Building the Kantorovich potential of four electrons on 7 sites of a triangular lattice

A finite lattice model has four electrons, at most one per site. Along two unit vectors at 60°, the sites are A (2,0), B (0,1), C (1,1), D (2,1), E (2,2), F (0,3), G (1,3):

     A
  B C D
       E
    F G

The Coulomb pair energy 36/r is rounded to w = 36, 21, 18, 14 at squared distances r² = 1, 3, 4, 7. The mean occupations are ρ = A 0.4, B 0.4, C 0.8, D 0.8, E 0.6, F 0.6, G 0.4. A plan is a mixture of configurations (lists of occupied sites) with these means, and V is the least mean repulsion of any plan. No quantum state with these occupations has less.

The pair energies are
   B  C  D  E  F  G
A 21 36 36 18 14 14
B    36 18 14 18 14
C       36 21 21 18
D          36 18 21
E             21 36
F                36

Given any potential u on the sites, call a configuration's repulsion minus its sum of u its net energy. If c is the lowest of the 35 net energies, averaging gives V ≥ c + Σ u_i ρ_i. Start from u = 0. The lowest configuration is ABEF, so V ≥ c = 21 + 18 + 14 + 14 + 18 + 21 = 106.

If every lowest configuration has at most k electrons in a set S, but ρ(S) > k, raising u on S by δ gains δ(ρ(S) − k), until a fuller configuration ties. Each step scans many sets for an S with a large gain. It lists the configurations that are lowest, then one that ties with them soonest and its present net energy.
1. S = CD has ρ = 1.6 but gets none from ABEF. ABDG has 1 there, at 124, so δ = 18. Now u = (0, 0, 18, 18, 0, 0, 0), c = 106, V ≥ 134.8.
2. S = ACDE has ρ = 2.6 but gets 2 from ABDG, ABEF. ACEF has 3 there, at 131 − 18 = 113, so δ = 7. Now u = (7, 0, 25, 25, 7, 0, 0), c = 92, V ≥ 139.
3. S = CDE has ρ = 2.2 but gets at most 2 from ABDG, ABEF, ACEF. CDEF has 3 there, at 153 − 25 − 25 − 7 = 96, so δ = 4. Now u = (7, 0, 29, 29, 11, 0, 0), c = 84, V ≥ 139.8.
4. S = AD has ρ = 1.2 but gets 1 from ACEF, CDEF. ABDG has 2 there, at 124 − 7 − 29 = 88, so δ = 4. Now u = (11, 0, 29, 33, 11, 0, 0), c = 80, V ≥ 140.6.
5. S = BC has ρ = 1.2 but gets 1 from ABDG, ACEF, CDEF. BCDG has 2 there, at 143 − 29 − 33 = 81, so δ = 1. Now u = (11, 1, 30, 33, 11, 0, 0), c = 79, V ≥ 140.8.

The lowest configurations can now be mixed into ρ, and such a plan attains the bound:
probability | configuration | repulsion | sum of u
0.4 | CDEF | 36 + 21 + 21 + 36 + 18 + 21 = 153 | 74
0.2 | ABDG | 21 + 36 + 14 + 18 + 14 + 21 = 124 | 45
0.2 | ACEF | 36 + 18 + 14 + 21 + 21 + 21 = 131 | 52
0.2 | BCDG | 36 + 18 + 14 + 36 + 18 + 21 = 143 | 64
Hence V = 0.4·153 + 0.2·124 + 0.2·131 + 0.2·143 = 140.8, which is 29.16 below the mean field, Σ_{i<j} w_ij ρ_i ρ_j = 169.96. Relative to that 29.16, the gap was 119% initially, 21% after step 1, 3.4% after step 3 and 0.69% after step 4.